Weighted Anderson clusters for the spin-½ Heisenberg kagome strip

Each cell n ∈ ℤ has spins aₙ, bₙ, cₙ, dₙ and fₙ of length ½ (ħ = 1), and

H = Σₙ [aₙ·cₙ + bₙ·cₙ + cₙ·dₙ + cₙ·fₙ + aₙ·dₙ + bₙ·fₙ + 0.75 (dₙ·aₙ₊₁ + fₙ·bₙ₊₁)].

Bound the ground-state energy per cell, e, by sharing each coupling among its copies in a finite cluster, equally and then optimally.

Gaps come from the printed, rounded bounds.

If the translates of K add up to H, then e is at least K's lowest level. All bounds are verified and rounded outwards. On the consecutive sites a₁, b₁, c₁, d₁, f₁, a₂, b₂ (written a₁…b₂), equal shares give

K = a₁·c₁ + b₁·c₁ + c₁·d₁ + c₁·f₁ + a₁·d₁ + b₁·f₁ + (3/4) (d₁·a₂ + f₁·b₂).

The sectors of K begin at −2.336 for total spin ½ (14 multiplets), −1.829 for 3/2 (14), −0.686 for 5/2 (6) and 1.875 for 7/2 (1). So e ≥ −2.336.

On a₁…c₂, equal shares give

K = (1/2) (a₁·c₁ + a₂·c₂ + b₁·c₁ + b₂·c₂) + c₁·d₁ + c₁·f₁ + a₁·d₁ + b₁·f₁ + (3/4) (d₁·a₂ + f₁·b₂).

The sectors of K begin at −2.343 for total spin 0 (14 multiplets), −2.4701 for 1 (28), −1.832 for 2 (20), −0.324 for 3 (7) and 1.875 for 4 (1). So e ≥ −2.471.

The lowest multiplet has ⟨a₁·c₁⟩ = 0.21 and ⟨a₂·c₂⟩ = −0.47; ⟨b₁·c₁⟩ = 0.21 and ⟨b₂·c₂⟩ = −0.47. To first order, moving part of a positive coupling to a copy with a higher mean raises the level. Optimizing and rounding gives

K = 0.7 a₁·c₁ + 0.3 a₂·c₂ + 0.7 b₁·c₁ + 0.3 b₂·c₂ + c₁·d₁ + c₁·f₁ + a₁·d₁ + b₁·f₁ + 0.75 d₁·a₂ + 0.75 f₁·b₂.

The sectors of K begin at −2.2323 for total spin 0, −2.203 for 1, −1.821 for 2, −0.423 for 3 and 1.875 for 4. So e ≥ −2.233. This cluster's −2.229 in the table below uses the shares before rounding.

Matrix-product states of bond dimension χ give e ≤ −1.595 (χ = 2), −1.903 (χ = 4), −1.994 (χ = 8), −2.010 (χ = 16), −2.015 (χ = 32) and −2.016 (χ = 48). For 13 of the 32 clusters tried, picked by their results, the table has the lower bound with equal shares, that level's total spin, and the bound with optimized shares. A gap is the distance to −2.016 as a fraction of |e| ≈ 2.016.

cluster | spins | states | equal shares | total spin | gap | optimized | gap | time
a₁…b₂ | 7 | 128 | −2.336 | ½ | 16% | −2.336 | 16% | 0.02 s
a₁…c₂ | 8 | 256 | −2.471 | 1 | 23% | −2.229 | 11% | 0.03 s
d₁…b₃ | 9 | 512 | −2.141 | ½ | 6.2% | −2.141 | 6.2% | 0.02 s
c₁…b₃ | 10 | 1024 | −2.641 | 0 | 31% | −2.141 | 6.2% | 0.1 s
a₁…a₃ | 11 | 2048 | −2.261 | ½ | 12% | −2.105 | 4.4% | 0.2 s
a₁…b₃ | 12 | 4096 | −2.200 | 0 | 9.1% | −2.069 | 2.6% | 0.2 s
b₁…c₃ | 12 | 4096 | −2.548 | 0 | 26% | −2.108 | 4.6% | 0.4 s
c₁…d₃ | 12 | 4096 | −2.548 | 0 | 26% | −2.108 | 4.6% | 0.4 s
d₁…f₃ | 12 | 4096 | −2.200 | 0 | 9.1% | −2.069 | 2.6% | 0.2 s
f₁…a₄ | 12 | 4096 | −2.203 | 0 | 9.3% | −2.077 | 3.0% | 0.3 s
a₁…c₃ | 13 | 8192 | −2.238 | ½ | 11% | −2.069 | 2.6% | 0.5 s
d₁…b₄ | 14 | 16384 | −2.135 | 0 | 5.9% | −2.066 | 2.5% | 2 s
a₁…d₃ | 14 | 16384 | −2.212 | 0 | 9.7% | −2.061 | 2.2% | 2 s

So −2.061 ≤ e ≤ −2.016. The lower bound comes from the row a₁…d₃, by a separate certificate that is not printed. Optimized, a₁…a₃ already beats the −2.135 of 14 spins with equal shares. The cluster b₁…c₃, which cuts a₁·c₁, a₁·d₁, f₀·b₁ on the left and c₃·d₃, c₃·f₃, a₃·d₃, b₃·f₃ on the right, leaves an optimized gap of 0.092, which is 1.7 times the 0.053 of a₁…b₃, which cuts d₀·a₁, f₀·b₁ on the left and a₃·c₃, b₃·c₃, a₃·d₃, b₃·f₃ on the right. On a₁…a₃ optimizing gains 0.156. With the rest kept equal, reweighting aₙ·cₙ, bₙ·cₙ, cₙ·dₙ, cₙ·fₙ, aₙ·dₙ and bₙ·fₙ alone recovers 95% of the unrounded gain; dₙ·aₙ₊₁ alone, 10% (separate gains need not add up).

On a₁…d₃, the rounded shares below, listed from left to right, prove e ≥ −2.066. This cluster's −2.061 in the table above uses the shares before rounding. At the optimum, some state of the lowest level gives all copies of a term one mean. The means are uncertified.

term | copies' means at equal shares | new shares | common mean at the optimum | trial state
aₙ·cₙ | −0.70, −0.09, −0.09 | 0.19, 0.63, 0.18 | −0.250 | −0.247
bₙ·cₙ | 0.06, 0.13, −0.67 | 0.23, 0.76, 0.01 | −0.252 | −0.247
cₙ·dₙ | 0.01, −0.51, 0.01 | 0.29, 0.62, 0.09 | −0.231 | −0.247
cₙ·fₙ | −0.17, −0.27 | 0.39, 0.61 | −0.224 | −0.247
aₙ·dₙ | −0.04, −0.03, −0.56 | 0.23, 0.61, 0.16 | −0.148 | −0.114
bₙ·fₙ | −0.59, −0.54 | 0.34, 0.66 | −0.166 | −0.114
dₙ·aₙ₊₁ | −0.72, −0.38 | 0.39, 0.36 | −0.527 | −0.533
fₙ·bₙ₊₁ | −0.29, −0.22 | 0.58, 0.17 | −0.526 | −0.533

Periodic rings have the uncertified energies per cell −2.1410 for 2 cells (below [−2.061, −2.016]) and −2.0076 for 3 (above).

With coupling J on dₙ·aₙ₊₁ and fₙ·bₙ₊₁, the cluster a₁…c₂ has these rounded best shares. The upper bounds use χ ≤ 16.

J | equal-share bound | shares of aₙ·cₙ | bₙ·cₙ | e ≥ | e ≤
0.375 | −2.292 | 0.8, 0.2 | 0.8, 0.2 | −1.872 | −1.682
1.125 | −2.740 | 0.6, 0.4 | 0.6, 0.4 | −2.653 | −2.438
1.5 | −3.090 | 0.499, 0.501 | 0.499, 0.501 | −3.090 | −2.901
2.25 | −4.104 | 0.4, 0.6 | 0.4, 0.6 | −4.046 | −3.882